Free energy of a sixteen-vertex model on the square lattice

Each edge of the infinite square lattice is empty (0) or carries a bond (1). A vertex has Boltzmann weight 3 with no bond or four bonds; 2 with two bonds in line or two bonds at a right angle; 1 with three bonds; and is otherwise forbidden. Bound κ = lim Z^(1/N), where Z sums these weights on a rectangle of N vertices, with the outgoing edges free. The free energy per vertex is −kT ln κ.

Bounds are rounded outwards (lower ones down, upper ones up), and the gaps between them come from the printed numbers.

Let λₙ and μₙ be the growth factors of Z per row on an open strip and on a cylinder, with rows of n vertices. Building Z column by column instead uses a matrix S that is symmetric, because the weights are mirror symmetric. Rayleigh's principle for S, with half of a strip as trial vector, gives κ^(n−m) ≥ λₙ/λₘ for even m < n, and tr Sⁿ gives κⁿ ≤ μₙ for even n (Calkin–Wilf).

Each growth factor is the top eigenvalue of a transfer matrix T, in which a row stands for the n edges that lead to the next. Rows equivalent under spatial symmetry form one class. Entry (i, j) sums the weights of all rows of class j that can follow one of class i. Rows that are forbidden, or that nothing can follow, are left out.

With no vertices a row is one free edge, so λ₀ = 2.
Strip of 1, on 0, 1: T = [5 5; 5 7], so λ₁ = 6 + √26 ≈ 11.099.
Strip of 2, on 00, 01, 11: T = [13 24 13; 12 30 18; 13 36 25] has the characteristic factor x³ − 68x² + 360x − 288, so λ₂ ≈ 62.295.
Cylinder of 2, joined both ways round, on 00, 01, 11: T = [13 4 9; 2 21 7; 9 14 15] has the characteristic factor x³ − 49x² + 596x − 1504, so μ₂ ≈ 31.691.
Strip of 3, on 000, 001, 010, 011, 101, 111: T = [35 60 28 64 30 33; 30 73 32 77 42 46; 28 64 42 86 33 47; 32 77 43 107 46 65; 30 84 33 92 59 64; 33 92 47 130 64 90] maps (26, 32, 32, 40, 39, 50) to (9106, 11158, 11197, 13996, 13705, 17502), so 11158/32 ≤ λ₃ ≤ 13705/39. Numerically, λ₃ ≈ 349.94.
Cylinder of 3, on 000, 001, 011, 111: T = [35 12 66 13; 4 74 45 27; 22 45 89 30; 13 81 90 50] maps (9, 11, 14, 18) to (1605, 1966, 2479, 3168), so 3168/18 ≤ μ₃ ≤ 1966/11. Numerically, μ₃ ≈ 177.34.
Strip of 4, on 0000, 0001, 0010, 0011, 0101, 0110, 0111, 1001, 1011, 1111: T = [97 156 136 164 144 80 160 72 156 85; 78 185 154 190 178 80 197 102 218 118; 68 154 188 187 182 104 227 78 193 119; 82 190 187 235 220 116 279 108 268 165; 72 178 182 220 229 111 273 110 269 166; 80 160 208 232 222 145 310 85 238 170; 80 197 227 279 273 155 385 118 331 235; 72 204 156 216 220 85 236 145 304 164; 78 218 193 268 269 119 331 152 374 230; 85 236 238 330 332 170 470 164 460 325] maps (10, 12, 12, 15, 15, 15, 19, 15, 19, 24) to (19418, 23815, 23885, 29882, 29372, 29968, 37507, 29226, 36747, 46948), so 36747/19 ≤ λ₄ ≤ 29968/15. Numerically, λ₄ ≈ 1965.9.
Cylinder of 4, on 0000, 0001, 0011, 0101, 0111, 1111: T = [97 32 224 104 120 49; 8 242 136 66 243 55; 56 136 266 128 250 90; 52 132 256 133 248 89; 30 243 250 124 384 115; 49 220 360 178 460 175] maps (17, 21, 26, 26, 33, 42) to (16867, 20799, 26082, 25692, 32839, 41971), so 25692/26 ≤ μ₄ ≤ 26082/26. Numerically, μ₄ ≈ 996.01.

Each eigenvalue lies between a Rayleigh quotient and the largest ratio (Tv)ᵢ/vᵢ of a positive vector (Collatz–Wielandt), and what follows uses those enclosures unrounded, or the exact values. The table takes the best m, and gives the least gap so far in ln κ over the estimated entropy, Δ ≈ 1.07 per vertex.
n | m | κ ≥ | κ ≤ | gap/Δ | time
1 | 0 | 5.5495 | – | – | <0.01 s
2 | 0 | 5.5810 | 5.6295 | 0.81% | <0.01 s
3 | 2 | 5.6174 | – | 0.20% | <0.01 s
4 | 2 | 5.61757 | 5.61780 | 0.0038% | <0.01 s
5 | 4 | 5.617770 | – | 0.00050% | <0.01 s
6 | 4 | 5.6177713 | 5.6177725 | 2.0×10⁻⁵% | <0.01 s
7 | 6 | 5.617772358 | – | 2.4×10⁻⁶% | <0.01 s
8 | 6 | 5.6177723637 | 5.6177723696 | 9.8×10⁻⁸% | <0.01 s

The trial vector may also weight the states 0, 1 along each side of the strip: (4, 5) lifts √(λ₂/λ₀) from 5.58100 to 5.61766, and (4, 5) lifts √(λ₄/λ₂) from 5.61757373 to 5.61777210.

Altogether 1.7259352087 ≤ ln κ ≤ 1.7259352099. With all weights raised to the powers 1 ∓ 0.0001, μ₈ gives κ ≤ 5.6174018175 and κ ≤ 5.6181429545. As ln κ is convex in that power, chords to κ ≥ 5.6177723637 bound its slope, the mean log weight per vertex: 0.659618 ≤ ⟨ln w⟩ ≤ 0.659654. So the entropy has 1.066281 ≤ ln κ − ⟨ln w⟩ ≤ 1.066318.